Sturmian bounds for H₈⁷⁺ as a square with spokes

Nuclei 1–4 (charge 1) are at height z = 0, 1.05 from the z axis, at azimuths 0°, 90°, 180° and 270°; nuclei 5–8 (charge 1) are at height z = 0, 2.85 from the z axis, at azimuths 0°, 90°, 180° and 270°. They are held fixed. An electron in ℝ³, at distances r₁, …, r₈ from them, has H = −½Δ − 1/r₁ − … − 1/r₈ in atomic units. We enclose its ground energy E.

Bounds are rounded outwards (lower ones down, upper ones up), and the ratios Mv/v up for E's lower bound and down for its upper one. Gaps and percentages of −E come from the printed bounds.

The point group D₄h makes the sites within {1–4} and {5–8} equivalent. The table gives the distances Rᵢⱼ, the potential of the other charges Zⱼ, and ⟨H⟩ (rounded up) in each nucleus's own 1s orbital. Distances, overlaps and matrices are shown rounded, but used unrounded.
site | to 1 | to 2 | to 3 | to 4 | to 5 | to 6 | to 7 | to 8 | Σ Zⱼ/Rᵢⱼ | 1s energy
1 | 0 | 1.48 | 2.1 | 1.48 | 1.8 | 3.04 | 3.9 | 3.04 | 3.29 | −3.55
5 | 1.8 | 3.04 | 3.9 | 3.04 | 0 | 4.03 | 5.7 | 4.03 | 2.14 | −2.59
Site 1 gives E ≤ −3.55, and merging all 8 units of charge gives E ≥ −32.

In the inner product of −½Δ + k²/2, k/rᵢ = Σₙ Pᵢₙ/n, where Pᵢₙ projects on the n² Sturmians of shell n about site i (hydrogen orbitals, all with exponent k). So H ≥ −k²/2 exactly when K = Σ ZᵢPᵢₙ/n is at most k (Birman–Schwinger). Past shell N, replacing 1/n by 1/(N+1) raises K and gives a lower bound on E, while replacing it by 0 gives an upper bound. As Σₙ Pᵢₙ = 1, either leaves a finite matrix.

For N = 1, K ≤ 4 + ½Σ ZᵢPᵢ₁, and that sum's nonzero eigenvalues are those of Mᵢⱼ = S(Rᵢⱼ)Zⱼ, with the overlap S(R) = (1+kR)e^(−kR). For a positive v, the top one lies between the least and greatest (Mv)ᵢ/vᵢ (Collatz–Wielandt). At k = 4.6, S(1.48) = 0.0085, S(1.8) = 0.0024, S(2.1) = 0.00068 and the rest are under 0.0005. With v = 1 the greatest ratio is 1.020. So K ≤ 4 + 1.020/2 ≤ 4.6, and E ≥ −10.58.
For the upper bound, K ≥ Σ ZᵢPᵢ₁. At k = 1.72, S(1.48) = 0.276, S(1.8) = 0.185, S(2.1) = 0.125, S(3.04) = 0.034, S(3.9) = 0.0094, S(4.03) = 0.0077 and S(5.7) = 0.00060. Here are M, with its columns summed over equivalent sites, and a v:
M | 1–4 | 5–8 | v | Mv/v
1 | 1.677 | 0.262 | 3 | 1.764
5 | 0.262 | 1.016 | 1 | 1.801
So K reaches 1.764 ≥ 1.72, and E ≤ −1.4792.

For N = 2, K ≤ 8/3 + Σ Zᵢ(2Pᵢ₁/3 + Pᵢ₂/6). The ground state is positive, hence symmetric, which leaves 6 functions: the 1s, the 2s and the 2p that points away from the centroid, each summed over equivalent sites and divided by the root of their number. With w = kR, overlaps along a bond are e^(−w) times −2w²/3 (1s, 2s), 1+w−2w²/3+w³/3 (2s, 2s), 2w(1+w)/3 (1s, facing 2p), w(1+w−w²)/3 (2s, facing 2p), 1+w−w³/3 (parallel 2pσ) and 1+w+w²/3 (2pπ). At k = 3.45, let G be the Gram matrix, and d be 3.45 − 8/3 divided by 2Zᵢ/3 or Zᵢ/6. Then G ≤ diag(d) proves K ≤ k.
G | 1s on 1–4 | 2s on 1–4 | 2p on 1–4 | 1s on 5–8 | 2s on 5–8 | 2p on 5–8 | d
1s on 1–4 | 1.079 | −0.233 | −0.205 | 0.015 | −0.056 | −0.064 | 1.175
2s on 1–4 | −0.233 | 1.470 | 0.366 | −0.056 | 0.142 | 0.150 | 4.7
2p on 1–4 | −0.205 | 0.366 | 1.404 | 0.058 | −0.123 | −0.137 | 4.7
1s on 5–8 | 0.015 | −0.056 | 0.058 | 1.000 | −0.0002 | −0.0002 | 1.175
2s on 5–8 | −0.056 | 0.142 | −0.123 | −0.0002 | 1.001 | 0.001 | 4.7
2p on 5–8 | −0.064 | 0.150 | −0.137 | −0.0002 | 0.001 | 1.001 | 4.7
diag(d) − G has the positive pivots 0.0962, 2.66, 2.58, 0.169, 3.63 and 3.61, so E ≥ −5.95125.

More shells, with k tuned, give these bounds in interval arithmetic. Only functions invariant under D₄h are needed, as the ground state is positive.
N | functions | tail 8/(N+1) | lower | upper | gap/(−E) | time
1 | 2 | 4 | −10.2 | −1.5 | 214% | 20 ms
2 | 6 | 8/3 | −5.84 | −2.31 | 87% | 10 ms
3 | 14 | 2 | −4.64 | −2.94 | 42% | 10 ms
4 | 26 | 8/5 | −4.27 | −3.39 | 22% | 10 ms
6 | 68 | 8/7 | −4.11 | −3.94 | 4.2% | 20 ms
8 | 140 | 8/9 | −4.081 | −4.044 | 0.91% | 40 ms
12 | 406 | 8/13 | −4.0728 | −4.0634 | 0.23% | 0.2 s
16 | 888 | 8/17 | −4.0710 | −4.0669 | 0.10% | 0.8 s
20 | 1650 | 8/21 | −4.0703 | −4.0681 | 0.054% | 3.0 s
From N = 12 to 20 the gap falls like N^−2.8. The upper bound passes site 1's −3.55 by N = 6. An uncertified Ritz calculation in 380 Gaussians gives −4.0695.

A cut only misprices the weight beyond it. Here, uncertified, are the N = 20 trial state's weights ⟨Pᵢₙ⟩ in percent, the Gaussians' ⟨1/rᵢ⟩ = −∂E/∂Zᵢ, and the same derivative of the N = 2 lower bound.
site | n=1 | 2 | 3 | 4 | 5 | 6 | 7 | n>7 | ⟨1/rᵢ⟩ | at N=2
1 | 20.7 | 31.5 | 29.8 | 13.6 | 2.4 | 0.7 | 0.4 | 0.9 | 0.872 | 1.57
5 | 0.2 | 1.7 | 8.1 | 21.0 | 29.5 | 22.7 | 9.7 | 7.1 | 0.359 | 1.02
So ⟨−½Δ⟩ ≈ −4.070 + 4×0.872 + 4×0.359 ≈ 0.85. Cutting only some sites from 16 shells to 2 drops the lower bound from −4.071 to −5.247 for {5–8} (29% of −E) and −4.250 for {1–4} (4.4%).

Multiplying every length by t, at N = 16, with the nuclear repulsion U ≥ 10.87/t:
t | E | gap/(−E) | E + U at least
0.25 | [−11.0702, −11.0685] | 0.015% | 32.4
0.5 | [−6.8913, −6.8888] | 0.036% | 14.8
0.75 | [−5.0918, −5.0886] | 0.063% | 9.40
1 | [−4.0710, −4.0669] | 0.10% | 6.79
1.25 | [−3.4081, −3.4029] | 0.15% | 5.28
1.5 | [−2.9414, −2.9348] | 0.22% | 4.30
2 | [−2.328, −2.316] | 0.52% | 3.10
E rises with t (Lieb–Simon), so each row's lower bound holds out to the next, starting from −32 at t = 0. That keeps E + U above hydrogen's −0.5 for all t ≤ 2.